Certifying the spin gap of a C₁₂H₁₂ hydrocarbon with one pentagon in the Hubbard model

The molecule is C₁₂H₁₂, with the SMILES C=CC(C=C)=CC1=CC=CC1=C. Its 12 carbons, numbered in that order, have one π orbital each, and the 12 bonds are 1–2–3–4–5, 6–7–…–12, 3–6 and 7–11. The Hamiltonian is H = −t Σ hᵢⱼ + U Σ nᵢ↑nᵢ↓, where hᵢⱼ = Σσ (c†ᵢσ cⱼσ + h.c.) hops along a bond. Here t = 1 and U = 1.5, so energies are in units of t.

For 12 π electrons in this finite lattice model, E(S) is the lowest energy with total spin S. Which spin lies lowest, and by how much?

Bounds are rounded outwards (lower ones down, upper ones up). Gaps and percentages come from the rounded numbers.

The Hückel levels are −2.282, −1.896, −1 (three times), −0.287, 0.188, 0.666, 1, 1.643, 1.810 and 2.159, so 12 free electrons close a shell below a gap of 0.475. Atom by atom, the frontier orbitals are (0.39, 0.11, −0.36, 0.11, 0.39, −0.33, 0.27, 0.36, −0.16, −0.41, 0.04, 0.16) at −0.287 and (0.29, −0.05, −0.28, −0.05, 0.29, 0.16, 0.25, −0.32, −0.18, 0.36, 0.12, −0.62) at 0.188. The odd ring on atoms 7, 8, 9, 10 and 11 puts the graph outside Lieb's theorem. The table has the first four of the seven possible spins.

S | multiplets | free electrons | E(S) ≤ (Lanczos vector)
0 | 226,512 | −14.93 | −10.952
1 | 382,239 | −14.46 | −10.640
2 | 196,625 | −12.79 | −9.383
3 | 44,044 | −10.79 | −7.985

The trial states suggest Δ = E(1) − E(0) ≈ 0.312, but a positive lower bound on Δ needs a lower bound on E(1) above −10.952. We minimize ⟨H⟩ over moments for which ⟨A†B⟩ is a positive semidefinite matrix, and verify the dual solution in interval arithmetic. The sector enters as ⟨A†Z⟩ = 0 for Z = Σnᵢ − 12 and the total Sᶻ − S and S⁺, which annihilate a multiplet's top state. Moments are averaged over the symmetry (1↔5, 2↔4). Rung 0 draws A and B from 1, cᵢσ, nᵢ, nᵢ↑nᵢ↓, cᵢ↑cᵢ↓ and the spins Sᵢ, and each later rung adds a family, all together with adjoints, spin-rotated images and i ↔ j.

rung | added | moments | seconds | E(0) ≥ | E(1) ≥ | Δ ≥ | Δ ≤
0 | – | 354 and 648 | 0.7 | −14.814 | −14.412 | −3.460 | 4.174
1 | nᵢ↓cᵢ↑ on the 12 atoms | 496 and 932 | 1.2 | −11.377 | −11.004 | −0.052 | 0.737
2 | Sᶻᵢcⱼ↑ + S⁻ᵢcⱼ↓ on the 12 bonds | 1010 and 1997 | 6.2 | −11.137 | −10.802 | 0.150 | 0.497
3 | Sᶻᵢcₖ↑ + S⁻ᵢcₖ↓ on the 15 pairs i, k two bonds apart | 2055 and 4320 | 46 | −11.047 | −10.749 | 0.203 | 0.407

Rung 2 is the first to prove Δ > 0, and the last bracket is 65% as wide as the expected gap. For the other spins, rung 1 without the condition on S⁺ gives E(S) ≥ −9.917 for all S ≥ 2. So the ground state is a singlet, and these bounds put every other spin at least 0.203 higher. The differences of each rung's two lower bounds, 0.373, 0.335 and 0.298 from rung 1 on, are only estimates. At rung 2, a rotation-invariant mixture with only ⟨S²⟩ ≥ 2 has 1010 moments and gives E(1) ≥ −11.138, a loss of 0.336. Keeping Sᶻ = 1 but dropping the condition on S⁺ gives −10.803, a loss of 0.001.

Some uncertified moments at rung 3, beside the symmetry-averaged trial states', are:

moment | S = 0, optimum | S = 0, trial | S = 1, optimum | S = 1, trial
⟨Sᶻ₁⟩ | 0.000 | 0.000 | 0.143 | 0.150
⟨Sᶻ₂⟩ | 0.000 | 0.000 | −0.020 | −0.032
⟨Sᶻ₃⟩ | 0.000 | 0.000 | 0.112 | 0.129
⟨Sᶻ₆⟩ | 0.000 | 0.000 | 0.053 | 0.030
⟨Sᶻ₇⟩ | 0.000 | 0.000 | 0.069 | 0.078
⟨Sᶻ₈⟩ | 0.000 | 0.000 | 0.132 | 0.135
⟨Sᶻ₉⟩ | 0.000 | 0.000 | 0.009 | −0.005
⟨Sᶻ₁₀⟩ | 0.000 | 0.000 | 0.177 | 0.193
⟨h₁₂⟩ | 1.644 | 1.677 | 1.550 | 1.573
⟨h₂₃⟩ | 0.890 | 0.857 | 0.977 | 0.967
⟨h₃₆⟩ | 1.276 | 1.328 | 1.027 | 1.010
⟨h₆₇⟩ | 1.074 | 1.023 | 1.264 | 1.320
⟨h₇₈⟩ | 1.258 | 1.322 | 0.916 | 0.856
⟨h₇,₁₁⟩ | 0.712 | 0.696 | 0.802 | 0.795
⟨h₈₉⟩ | 1.078 | 1.033 | 1.331 | 1.397
⟨h₉,₁₀⟩ | 1.419 | 1.473 | 1.139 | 1.109
electrons per orbital at −1.000 | 1.944 | 1.945 | 1.931 | 1.944
electrons per orbital at −0.287 | 1.785 | 1.894 | 1.066 | 1.011
electrons per orbital at 0.188 | 0.225 | 0.117 | 0.931 | 0.994
electrons per orbital at 0.666 | 0.064 | 0.063 | 0.106 | 0.068

For other values of U the first rungs give these lower bounds on Δ.

U | E(0) ≤ | E(1) ≤ | difference | rung 1 | rung 2
1 | −12.152 | −11.797 | 0.355 | 0.167 | 0.268
2 | −9.878 | −9.601 | 0.277 | −0.268 | 0.037
4 | −6.740 | −6.556 | 0.184 | −0.843 | −0.266
8 | −3.847 | −3.744 | 0.103 | −0.946 | −0.333
16 | −2.003 | −1.949 | 0.054 | −0.634 | −0.207